Diamagnetism and the Landau bound combined

(a) A particle in the plane has H = Π² + V, where Π = p − A and ħ = 2m = 1. The field curl A is B = 8r², and V = r². Enclose its lowest energy E₀ over all angular momenta.
(b) As in (a), with V = 4r².

Bounds are rounded outwards (lower ones down, upper ones up). Gaps and percentages come from the rounded numbers as printed.

(a) As [Π₁, Π₂] = iB, Π² − B is a square. By the diamagnetic inequality also Π² ≥ div W − W² for any radial field W, with div W = W′ + W/r. Mixing them in shares θ and 1 − θ gives H ≥ U = V + θB + (1 − θ)(div W − W²).

θ = 1 has U = 9r², and so E₀ ≥ 0.

θ = 0 with W = r has
  U = r² + (2 − r²) = 2
so E₀ ≥ 2.

θ = 1/2 with W = 25r/8 has
  U = r² + (1/2)·8r² + (1/2)(25/4 − 625r²/64) = 15r²/128 + 25/8
  U − 25/8 = 15r²/128 ≥ 0
so E₀ ≥ 25/8 = 3.125.

Upper bound. Take A azimuthal, of size 2r³. Radial states see the potential 4r⁶ + r². Take ψ = (1 + 3r²/2)φ with φ = e^(−9r²/4), so that ψ′/φ = −27r³/4 − 3r/2. Averaging over the normalized φ², ⟨rⁿ⁺²⟩/⟨rⁿ⟩ = (n + 2)/9, so ⟨r²⟩ = 2/9, ⟨r⁴⟩ = 8/81, ⟨r⁶⟩ = 16/243, ⟨r⁸⟩ = 128/2187 and ⟨r¹⁰⟩ = 1280/19683. Then
  norm = ⟨9r⁴/4 + 3r² + 1⟩ = 2/9 + 2/3 + 1 = 17/9
  kinetic = ⟨729r⁶/16 + 81r⁴/4 + 9r²/4⟩ = 3 + 2 + 1/2 = 11/2
  potential = ⟨9r¹⁰ + 12r⁸ + 25r⁶/4 + 3r⁴ + r²⟩ = 1280/2187 + 512/729 + 100/243 + 8/27 + 2/9 = 4850/2187
and E₀ ≤ (11/2 + 4850/2187)/(17/9) = 33757/8262 < 4.086.

So 3.125 ≤ E₀ ≤ 4.086, a gap of 26% of ⟨Π²⟩ (3.70). Numerically (uncertified) E₀ ≈ 4.0602. On the same scale the lower bounds 0.000, 2.000 and 3.125 miss it by 110%, 56% and 25%, and the upper by 0.70%.

(b) θ = 1 has U = 12r², and so E₀ ≥ 0.

θ = 0 with W = 2r has
  U = 4r² + (4 − 4r²) = 4
so E₀ ≥ 4.

θ = 1/4 with W = 14r/5 has
  U = 4r² + (1/4)·8r² + (3/4)(28/5 − 196r²/25) = 3r²/25 + 21/5
  U − 21/5 = 3r²/25 ≥ 0
so E₀ ≥ 21/5 = 4.2.

Upper bound. Take A azimuthal, of size 2r³. Radial states see the potential 4r⁶ + 4r². Take ψ = (1 + 3r²/2)φ with φ = e^(−5r²/2), so that ψ′/φ = −15r³/2 − 2r. Averaging over the normalized φ², ⟨rⁿ⁺²⟩/⟨rⁿ⟩ = (n + 2)/10, so ⟨r²⟩ = 1/5, ⟨r⁴⟩ = 2/25, ⟨r⁶⟩ = 6/125, ⟨r⁸⟩ = 24/625 and ⟨r¹⁰⟩ = 24/625. Then
  norm = ⟨9r⁴/4 + 3r² + 1⟩ = 9/50 + 3/5 + 1 = 89/50
  kinetic = ⟨225r⁶/4 + 30r⁴ + 4r²⟩ = 27/10 + 12/5 + 4/5 = 59/10
  potential = ⟨9r¹⁰ + 12r⁸ + 13r⁶ + 12r⁴ + 4r²⟩ = 216/625 + 288/625 + 78/125 + 24/25 + 4/5 = 1994/625
and E₀ ≤ (59/10 + 1994/625)/(89/50) = 11363/2225 < 5.107.

So 4.200 ≤ E₀ ≤ 5.107, a gap of 24% of ⟨Π²⟩ (3.80). Numerically (uncertified) E₀ ≈ 5.0840. On the same scale the lower bounds 0.000, 4.000 and 4.200 miss it by 134%, 29% and 23%, and the upper by 0.61%.